A one-dimensional complex A₂BC with contact forces

The real line holds two bosons A of mass 5 and charge −1, one particle B of mass 1 and charge −1 and one particle C of mass 1 and charge 6. H = Σpᵢ²/2mᵢ + Σgᵢⱼδ(xᵢ − xⱼ) over six pairs (ħ = 1), with the charges' products g(AA) = 1, g(AB) = 1, g(AC) = −6 and g(BC) = −6. Is A₂BC stable, and where is the bottom E of its spectrum?

Decimal bounds, including those on the margin of stability, are rounded outwards (lower ones down, upper ones up). Percentages come from the printed bounds.

A pair of reduced mass μ has the cusp exp(−κ|x|), with κ = −μg: κ(AA) = −1 × 5/2 = −5/2, κ(AB) = −1 × 5/6 = −5/6, κ(AC) = 6 × 5/6 = 5 and κ(BC) = 6 × 1/2 = 3. So AC is bound at −½ × 5 × 6 = −15 and BC is bound at −½ × 3 × 6 = −9.

Hall–Post: the internal kinetic energy is the sum of the pairs' relative ones with weights (mᵢ + mⱼ)/12, and each weight divides that pair's energy. Dropping the AA and AB repulsion leaves E ≥ −2 × 15/(1/2) − 9/(1/6) = −114.

Barta: E is at least the least Hψ/ψ of any positive ψ. The product ψ of the six cusps cancels every δ, and decays in each gap at the rate a = Σκ of the pairs spanning it. With vᵢ = −∂ᵢ ln ψ/mᵢ, the six orderings up to reflection have
ordering | a | v | Hψ/ψ = −Σ½mv² | probability
AABC | 5/3, 25/3, 13 | −1/3, −4/3, −14/3, 13 | −5/18 − 40/9 − 98/9 − 169/2 = −901/9 | 28/1291
AACB | 5/3, 25/3, 4/3 | −1/3, −4/3, 7, 4/3 | −5/18 − 40/9 − 49/2 − 8/9 = −271/9 | 273/1291
ABAC | 5/3, 14/3, 13 | −1/3, −3, −5/3, 13 | −5/18 − 9/2 − 125/18 − 169/2 = −866/9 | 50/1291
ABCA | 5/3, 14/3, 5/3 | −1/3, −3, 3, 1/3 | −5/18 − 9/2 − 9/2 − 5/18 = −86/9 | 390/1291
ACAB | 5/3, 14/3, 4/3 | −1/3, −3, 2/3, 4/3 | −5/18 − 9/2 − 10/9 − 8/9 = −61/9 | 975/2582
BAAC | 4/3, 14/3, 13 | −4/3, −2/3, −5/3, 13 | −8/9 − 10/9 − 125/18 − 169/2 = −841/9 | 125/2582
The least value, in AABC, proves E ≥ −901/9 ≥ −100.1112. The probabilities go as 1/Πa, and averaging gives E ≤ −86117/3873 ≤ −22.2352.

The v need not be a gradient. Squaring ∂ᵢ + mᵢvᵢ proves E ≥ −max Σ½mv² whenever the separation speeds of two neighbours, before and after their exchange, add up to at least −2g: −2 for AA, −2 for AB, 12 for AC and 12 for BC. The optimum rounds to this, with v reversed and negated in mirror images.
ordering | v | Σ½mv²
AABC | 0, −0.68, −4.73, 8.16 | 45.63525
AACB | −0.71, −1.71, 6.51, 5.62 | 45.55275
ABAC | −0.4, −2.86, −0.81, 8.89 | 45.6461
ABCA | −1.96, −5.38, 0.62, 2.92 | 45.5844
ACAB | −2.98, −1.32, 2.46, 3.88 | 45.7284
BAAC | −0.78, −0.32, −1.32, 9.02 | 45.5964
In BAAC, for instance, BA has 0.46 − 2.46 = −2 with ABAC, AA has 2 × (−1) = −2 and AC has 10.34 + 1.66 = 12 with BACA. Hence E ≥ −45.7284.

For an upper bound, let the rate in a gap depend freely on the two groups that it separates: a = 7 for A–ABC, 3.2 for B–A₂C, 10.4 for C–A₂B, 9.7 for A₂–BC and 9.1 for AB–AC.
ordering | probability, rounded to sum to 1 | v | Σ½mv² | contacts Σga
AABC | 0.0788 | −1.4, −0.54, −0.7, 10.4 | 59.95 | 7 + 9.7 − 62.4 = −45.7
AACB | 0.2560 | −1.4, −0.54, 6.5, 3.2 | 31.87 | 7 − 58.2 − 19.2 = −70.4
ABAC | 0.0839 | −1.4, −2.1, −0.26, 10.4 | 61.35 | 7 + 9.1 − 62.4 = −46.3
ABCA | 0.1247 | −1.4, −2.1, 2.1, 1.4 | 14.21 | 7 − 54.6 − 42 = −89.6
ACAB | 0.2729 | −1.4, −2.1, 1.18, 3.2 | 15.71 | −42 − 54.6 + 3.2 = −93.4
BAAC | 0.1837 | −3.2, −1.18, −0.26, 10.4 | 62.85 | 3.2 + 9.1 − 62.4 = −50.1
The unrounded entries give E ≤ −35.7388, and sums of 3, 8 and 24 such functions, with identical particles told apart and then symmetrized, give −36.6283, −37.7112 and −38.0771 (1.3 s).

Against E ≤ −38.0771, relative gaps are 199% for Hall–Post, 163% for Barta and 20% for the unrounded v, whose bound is −45.6194 (20 ms). Dropping the AA repulsion lowers that to −47.914. Dropping the AB repulsion lowers that to −49.268. Uncertified, the optimum's multipliers (and the trial state) give probability 0.168 (0.252) to ACAB, 0.224 (0.247) to AACB and 0.277 (0.216) to BAAC, the trial state's three likeliest orderings, while ⟨δ⟩ is 1.47 (3.51) for AA, 1.40 (2.10) for AB, 6.19 (5.50) for AC and 3.53 (2.95) for BC.

The same bound on the fragments gives thresholds of at least −36.4501 for B + A₂C, at least −25.2267 for A + ABC, −15 for AB + AC, −9 for A₂ + BC and 0 for C + A₂B. So A₂BC is stable, by at least 1.6270, or about 4.3% of |E|.